Conserved strings in an Ising–XXZ model on an open chain of four sites

Each site has a spin ½ with Pauli matrices X, Y, Z, and a string is a product of these. Find the lowest eigenvalue E₀, and the next, of
  (a) H = Z₁Z₂ + Z₂Z₃ + Z₃Z₄ + X₂X₃ + Y₂Y₃
  (b) H = −2Z₁Z₂ − 3Z₂Z₃ − 2Z₃Z₄ + X₃X₄ + Y₃Y₄ + X₁X₂ + Y₁Y₂
  (c) H = 2Z₁Z₂ + 2Z₂Z₃ + 2Z₃Z₄ + 3X₂X₃ + 3Y₂Y₃
  (d) H = 3Z₁Z₂ − Z₂Z₃ + Z₃Z₄ + 3X₃X₄ + 3Y₃Y₄ + 3X₁X₂ + 3Y₁Y₂

Lower bounds are rounded down. Percentages come from the rounded numbers as printed.

(a) A sum Σ aP of mutually anticommuting strings squares to Σ a², so it is at least −√(Σ a²). Splitting the terms into such groups,
  Z₁Z₂ + X₂X₃ ≥ −√(1 + 1) = −√2
  Y₂Y₃ + Z₃Z₄ ≥ −√(1 + 1) = −√2
  Z₂Z₃ ≥ −1
and E₀ ≥ −1 − 2√2 ≥ −3.8285.

The independent strings q₁ = Z₂Z₃ and q₂ = Z₁Z₂Z₃Z₄ commute with each other and with every term, so each can be set to ±1. Since Z₃Z₄ = q₂·Z₁Z₂, Y₂Y₃ = −q₁·X₂X₃, Z₂Z₃ = q₁,
  H = q₁ + (1 + q₂)Z₁Z₂ + (1 − q₁)X₂X₃.
Here Z₁Z₂ and X₂X₃ anticommute. In a sector their sum is traceless, and gives a square root with either sign.

Each row is a sector. Its lowest level is the constant, if any, minus the length of each vector of coefficients.
q₁ q₂ | constant | coefficients of Z₁Z₂, X₂X₃ | lowest level
+ + | 1 | (2, 0) | −1
+ − | 1 | (0, 0) | 1
− + | −1 | (2, 2) | −1 − 2√2 ≈ −3.828
− − | −1 | (0, 2) | −3

Each choice of the q's and of the roots' signs holds two states. So E₀ = −1 − 2√2 ≈ −3.8284, with two states. The next level is −3, and the gap is −2 + 2√2 ≈ 0.8284. The first bound was already exact.

(b) Grouping the terms,
  −3Z₂Z₃ + X₃X₄ ≥ −√(9 + 1) = −√10
  X₁X₂ − 2Z₁Z₂ + Y₁Y₂ − 2Z₃Z₄ + Y₃Y₄ ≥ −7 (term by term)
and E₀ ≥ −7 − √10 ≥ −10.1623.

The independent strings q₁ = Z₁Z₂, q₂ = Z₃Z₄ and q₃ = X₁X₂X₃X₄ commute with each other and with every term, so each can be set to ±1. Since Y₃Y₄ = −q₂·X₃X₄, X₁X₂ = q₃·X₃X₄, Y₁Y₂ = −q₁q₃·X₃X₄, Z₁Z₂ = q₁, Z₃Z₄ = q₂,
  H = −2q₁ − 2q₂ − 3Z₂Z₃ + (1 − q₂ + q₃ − q₁q₃)X₃X₄.
Here Z₂Z₃ and X₃X₄ anticommute. In a sector their sum is traceless, and gives a square root with either sign.

q₁ q₂ q₃ | constant | coefficients of Z₂Z₃, X₃X₄ | lowest level
+ + + | −4 | (−3, 0) | −7
+ + − | −4 | (−3, 0) | −7
+ − + | 0 | (−3, 2) | −√13 ≈ −3.606
+ − − | 0 | (−3, 2) | −√13 ≈ −3.606
− + + | 0 | (−3, 2) | −√13 ≈ −3.606
− + − | 0 | (−3, −2) | −√13 ≈ −3.606
− − + | 4 | (−3, 4) | −1
− − − | 4 | (−3, 0) | 1

Each choice of the q's and of the roots' signs holds one state. So E₀ = −7, with two states. The next level is −√13, and the gap is 7 − √13 ≈ 3.3944. The first bound was 45% too low.

(c) Grouping the terms,
  2Z₁Z₂ + 3X₂X₃ ≥ −√(4 + 9) = −√13
  3Y₂Y₃ + 2Z₃Z₄ ≥ −√(9 + 4) = −√13
  2Z₂Z₃ ≥ −2
and E₀ ≥ −2 − 2√13 ≥ −9.2112.

The independent strings q₁ = Z₂Z₃ and q₂ = Z₁Z₂Z₃Z₄ commute with each other and with every term, so each can be set to ±1. Since Z₃Z₄ = q₂·Z₁Z₂, Y₂Y₃ = −q₁·X₂X₃, Z₂Z₃ = q₁,
  H = 2q₁ + (2 + 2q₂)Z₁Z₂ + (3 − 3q₁)X₂X₃.
Here Z₁Z₂ and X₂X₃ anticommute. In a sector their sum is traceless, and gives a square root with either sign.

q₁ q₂ | constant | coefficients of Z₁Z₂, X₂X₃ | lowest level
+ + | 2 | (4, 0) | −2
+ − | 2 | (0, 0) | 2
− + | −2 | (4, 6) | −2 − 2√13 ≈ −9.211
− − | −2 | (0, 6) | −8

Each choice of the q's and of the roots' signs holds two states. So E₀ = −2 − 2√13 ≈ −9.2111, with two states. The next level is −8, and the gap is −6 + 2√13 ≈ 1.2111. The first bound was already exact.

(d) Grouping the terms,
  −Z₂Z₃ + 3X₃X₄ ≥ −√(1 + 9) = −√10
  3X₁X₂ + 3Z₁Z₂ + 3Y₁Y₂ + Z₃Z₄ + 3Y₃Y₄ ≥ −13 (term by term)
and E₀ ≥ −13 − √10 ≥ −16.1623.

The independent strings q₁ = Z₁Z₂, q₂ = Z₃Z₄ and q₃ = X₁X₂X₃X₄ commute with each other and with every term, so each can be set to ±1. Since Y₃Y₄ = −q₂·X₃X₄, X₁X₂ = q₃·X₃X₄, Y₁Y₂ = −q₁q₃·X₃X₄, Z₁Z₂ = q₁, Z₃Z₄ = q₂,
  H = 3q₁ + q₂ − Z₂Z₃ + (3 − 3q₂ + 3q₃ − 3q₁q₃)X₃X₄.
Here Z₂Z₃ and X₃X₄ anticommute. In a sector their sum is traceless, and gives a square root with either sign.

q₁ q₂ q₃ | constant | coefficients of Z₂Z₃, X₃X₄ | lowest level
+ + + | 4 | (−1, 0) | 3
+ + − | 4 | (−1, 0) | 3
+ − + | 2 | (−1, 6) | 2 − √37 ≈ −4.083
+ − − | 2 | (−1, 6) | 2 − √37 ≈ −4.083
− + + | −2 | (−1, 6) | −2 − √37 ≈ −8.083
− + − | −2 | (−1, −6) | −2 − √37 ≈ −8.083
− − + | −4 | (−1, 12) | −4 − √145 ≈ −16.042
− − − | −4 | (−1, 0) | −5

Each choice of the q's and of the roots' signs holds one state. So E₀ = −4 − √145 ≈ −16.0416, with one state. The next level is −2 − √37, and the gap is 2 − √37 + √145 ≈ 7.9588. The first bound was 0.75% too low.